Stability against breakup of charges (+2, −1, −1, +1) of masses (∞, 10, 10, 1)

Four point charges move in continuous three-dimensional space, with H = Σ pᵢ²/2mᵢ + Σᵢ<ⱼ qᵢqⱼ/rᵢⱼ and ħ = 1. Particles 1 to 4 have charges +2, −1, −1, +1 and masses ∞, 10, 10, 1. E is the bottom of the spectrum, with identical particles symmetric in space. Labels such as 12 name groups of particles. Is there a bound state, and by how much?

All bounds are rounded outwards (lower ones down, upper ones up). Percentages come from the printed numbers and, except the first trial function's, are rounded down.

By the HVZ theorem the continuum starts at the lowest breakup into two fragments. A trial energy proves binding only against lower bounds on those. A fragment with no attraction counts as 0, and a pair with attraction −g/r and ν = 1/mᵢ + 1/mⱼ has −g²/(2ν). Triples are bounded below by a verified local energy (Barta) or by their pairs. Upper bounds come from Gaussians or from their own breakups. Rounded outwards:
12, 13: g = 2, ν = 0.1, energy −20
24, 34: g = 1, ν = 1.1, energy [−0.454546, −0.454545]
123: [−29.094400, −29.037204], at least 45% below its pair 12
124, 134: [−20.027680, −20.000000], not shown to be below its pair 12
234: [−0.503270, −0.501799], at least 10% below its pair 24

The breakups, up to symmetry, are:
fragments | their charges | energy
123 + 4 | 0, +1 | [−29.094400, −29.037204]
12 + 34 | +1, 0 | [−20.454546, −20.454545]
124 + 3 | +2, −1 | [−20.027680, −20.000000]
234 + 1 | −1, +2 | [−0.503270, −0.501799]
14 + 23 | +3, −2 | 0
The lowest is 123 + 4.

A first trial function is exp(−Σ aᵢⱼrᵢⱼ²), with a₁₂ = a₁₃ = 77, a₂₄ = a₃₄ = 0.0016 and the rest zero. Its kinetic energy is (3/2)Σaν ≈ (3/2)(2 × 77 × 0.1 + 2 × 0.0016 × 1.1) ≈ 23.11. Each ⟨1/r⟩ is √(8/(πΩ)), where Ω is the pair's resistance in a network of conductances aᵢⱼ: Ω₁₂ = Ω₁₃ = 0.01299, Ω₁₄ = 312.5, Ω₂₃ = 0.02597, Ω₂₄ = Ω₃₄ = 312.5. The potential energy is −4 × 14.00 + 2 × 0.09027 + 9.902 − 2 × 0.09027 ≈ −46.10. The total, about −22.99, is 21% short of −29.094400.

Sums of such Gaussians, symmetrized and with every aᵢⱼ locally optimized as a random search adds terms, under a growing cap on their widths, give in ball arithmetic the upper bounds U. Margins are relative, and rounded down.
Gaussians | U | margin below −29.094400 | below −29.037204 (no proof) | seconds
1 | −25.7058 | −11.7% | −11.5% | 0.08
3 | −28.6439 | −1.55% | −1.36% | 0.3
8 | −29.0009 | −0.322% | −0.126% | 0.8
20 | −29.035246 | −0.204% | −0.00675% | 1.7
60 | −29.036580 | −0.199% | −0.00215% | 3.3
200 | −29.037143 | −0.197% | −2.11×10⁻⁴% | 14

The best U stays 6.1×10⁻⁵ above the fragments' upper bound, with ⟨r₂₄⟩ = 110 in the last trial state. So no binding is found, though these bounds don't exclude it. A separate splitting of H into triples gives E ≥ −29.640, so the binding energy is at most 0.603.